Choosing moments to bound the energy of a seven-site cluster with 13 bonds in the Hubbard model

The seven sites have one orbital each, and the 13 bonds are 1–2–…–7, 1–3, 1–4, 1–6, 1–7, 2–5, 2–6 and 4–6. The Hamiltonian is H = −t Σ hᵢⱼ + U Σ nᵢ↑nᵢ↓, where hᵢⱼ = Σσ (c†ᵢσ cⱼσ + h.c.) hops along a bond. Here t = −1 and U = 4, so energies are in units of |t|.

E₀ is the lowest energy of this finite lattice model with four electrons. Which of nine families of constraints raise a lower bound on it most cheaply?

Bounds are rounded outwards (lower ones down, upper ones up), and in the table of candidates, shares between 1.5% and 2% are rounded down. Unless stated otherwise, gaps and percentages come from the printed numbers.

The one-electron levels are −2.344, −1.618, −1.269, 0, 0.618, 0.685 and 3.928, so four free electrons close a shell below a gap of 0.349, at a total of −7.92. With the interaction, the best determinant found, with Sᶻ = 1, gives E₀ ≤ −6.177, and a Lanczos vector of spin 1 over 441 determinants gives E₀ ≤ −6.656. Their difference, 0.479, serves as the correlation energy.

A ground state makes the matrix ⟨A†B⟩ positive semidefinite for A, B in any list of operators, and has ⟨A†(Σnᵢ − 4)⟩ = 0, so the least ⟨H⟩ under these conditions is a lower bound. The first list has 1, cᵢσ, nᵢ, nᵢ↑nᵢ↓, cᵢ↑cᵢ↓, the spins Sᵢ and their adjoints. Averaging over spin rotations and the four permutations of the sites that preserve H leaves 75 unknown moments, and the bound is −7.924, which up to rounding is no better than dropping the interaction. No state has the optimal moments found. They make site 1 empty, single and double with probabilities p₀ = 0.105, p₁ = 0.895 and p₂ = 0.000, for which Cauchy–Schwarz limits √(⟨h₁₂⟩² + ⟨h₁₃⟩² + ⟨h₁₄⟩² + ⟨h₁₆⟩² + ⟨h₁₇⟩²) to √(8p₁)(√p₀ + √p₂) = 0.87, yet they have √(0.617² + 0.514² + 0.617² + 1.104² + 0.293²) = 1.53.

At site 3 the equations of motion are
  [c₃↑, H] = c₁↑ + c₂↑ + c₄↑ + 4n₃↓c₃↑,
  [n₃↓c₃↑, H] = 4n₃↓c₃↑ + (n₃↓c₁↑ − S⁻₃c₁↓ + c†₁↓c₃↑c₃↓) + (n₃↓c₂↑ − S⁻₃c₂↓ + c†₂↓c₃↑c₃↓) + (n₃↓c₄↑ − S⁻₃c₄↓ + c†₄↓c₃↑c₃↓).
They suggest some of these nine candidates, each taken together with adjoints, spin-rotated images and i ↔ j:
- Hubbard operators: nᵢ↓cᵢ↑ on the 7 sites
- bond hops: c†ᵢσ cⱼσ′ on the 13 bonds
- spin-dressed electrons: Sᶻᵢcⱼ↑ + S⁻ᵢcⱼ↓ on the 13 bonds
- charge-dressed electrons: nᵢcⱼ↑ on the 13 bonds
- pair-dressed holes: c†ⱼ↓cᵢ↑cᵢ↓ on the 13 bonds
- electron triples: cᵢ↑cᵢ↓cⱼ↑ on the 13 bonds
- distant hops: c†ᵢσ cₖσ′ on the 8 pairs i, k two bonds apart
- two-site density matrices: ρ ⪰ 0 on the 13 bonds
- stationarity conditions: ⟨[H, A†B]⟩ = 0, true of any eigenstate, for A and B of the form cᵢ↑ or nᵢ↓cᵢ↑

Each round tries every candidate left. The table gives the share of the remaining gap that it closes, and in brackets the moments that it adds. Of those that close at least 2% and a third of the round's largest share, the best per added moment is kept. A row ends when its family is kept. We stop after six rounds. Figures for sets whose bounds aren't printed use unrounded values.

candidate | round 1 | round 2 | round 3 | round 4 | round 5 | round 6
Hubbard operators | 51% (27)
bond hops | 54% (141) | 38% (132) | 9% (100) | 5% (75) | 5% (61) | 5% (61)
spin-dressed electrons | 0% (141) | 69% (155)
charge-dressed electrons | 6% (135) | 27% (149) | 28% (223)
pair-dressed holes | 23% (127) | 15% (158) | 16% (222) | 19% (296)
electron triples | 0% (138) | 0% (128) | 0.4% (114) | 1% (100) | 6% (31) | 6% (31)
distant hops | 22% (92) | 2% (84) | 3% (64) | 1% (51) | 1% (51) | 1% (51)
two-site density matrices | 11% (14) | 4% (0) | 1.7% (0) | 0.1% (0) | <0.1% (0) | 0.2% (0)
stationarity conditions | 0% (31) | 7% (24) | 6% (24) | 3% (24) | 6% (0)

round | added | moments | largest block | seconds for the kept set | E₀ ≥ | gap/correlation energy
1 | Hubbard operators | 102 | 8 | 0.03 | −7.272 | 129%
2 | spin-dressed electrons | 257 | 17 | 0.08 | −6.850 | 41%
3 | charge-dressed electrons | 480 | 26 | 0.2 | −6.795 | 29%
4 | pair-dressed holes | 776 | 35 | 0.6 | −6.768 | 23%
5 | stationarity conditions | 776 | 35 | 0.8 | −6.761 | 22%
6 | electron triples | 807 | 35 | 1 | −6.755 | 21%

The spin-dressed electrons work together with the Hubbard operators: they raise the bound by under 0.001 in round 1, but by 0.422 in round 2. Once the spin-dressed electrons are in, the gain from bond hops falls from 0.237 to 0.017. Leaving one family out of the final set multiplies its gap by 2.2 (Hubbard operators), 3.0 (spin-dressed electrons), 1.19 (charge-dressed electrons), 1.35 (pair-dressed holes), 1.06 (stationarity conditions) and 1.06 (electron triples).

Here are some uncertified moments of the optima found, beside the symmetry-averaged trial state's. Spin correlations are left out where the energy needn't fix them yet.

moment | round 1 | round 2 | round 6 | trial state
⟨n₁⟩ | 0.752 | 0.649 | 0.662 | 0.645
⟨n₂⟩ | 0.464 | 0.530 | 0.544 | 0.568
⟨n₃⟩ | 0.535 | 0.570 | 0.564 | 0.549
⟨n₇⟩ | 0.499 | 0.502 | 0.459 | 0.476
⟨n₁↑n₁↓⟩ | 0.005 | 0.015 | 0.016 | 0.015
⟨n₂↑n₂↓⟩ | 0.006 | 0.022 | 0.026 | 0.029
⟨n₃↑n₃↓⟩ | 0.004 | 0.011 | 0.014 | 0.019
⟨n₇↑n₇↓⟩ | 0.002 | 0.002 | 0.003 | 0.005
⟨h₁₂⟩ | −0.474 | −0.462 | −0.463 | −0.457
⟨h₁₃⟩ | −0.553 | −0.450 | −0.424 | −0.376
⟨h₁₆⟩ | −0.363 | −0.286 | −0.291 | −0.217
⟨h₁₇⟩ | −0.731 | −0.674 | −0.647 | −0.668
⟨h₂₃⟩ | −0.642 | −0.717 | −0.734 | −0.760
⟨S₁·S₂⟩ | – | −0.013 | −0.023 | −0.029
⟨S₁·S₃⟩ | – | 0.057 | 0.045 | 0.054
⟨S₁·S₆⟩ | – | 0.068 | 0.054 | 0.067
⟨S₁·S₇⟩ | – | 0.007 | 0.011 | 0.013
⟨S₂·S₃⟩ | – | −0.060 | −0.060 | −0.074

With the multipliers checked in interval arithmetic, the families kept give −6.755 ≤ E₀ ≤ −6.656. For other values of U, here is the bracket with the first list and Hubbard operators, and the share of it that one more family closes.

U | −8 | −2 | 1 | 2 | 8 | 16
E₀ ≤ | −18.589 | −9.705 | −7.358 | −6.995 | −6.314 | −6.058
E₀ ≥ | −19.275 | −10.000 | −7.541 | −7.395 | −7.210 | −7.170
bond hops | <0.1% | 14% | 57% | 43% | 35% | 32%
spin-dressed electrons | 16% | 39% | 75% | 66% | 68% | 67%
charge-dressed electrons | 63% | 49% | 38% | 27% | 28% | 28%
pair-dressed holes | 17% | 19% | 32% | 22% | 7% | 3%
electron triples | 0% | 0% | 0% | 0% | 0% | 0%
distant hops | 0% | 0% | 3% | 2% | 1% | 1%
two-site density matrices | 1% | 0.2% | 8% | 5% | 3% | 1%
stationarity conditions | 2% | 3% | 6% | 5% | 6% | 4%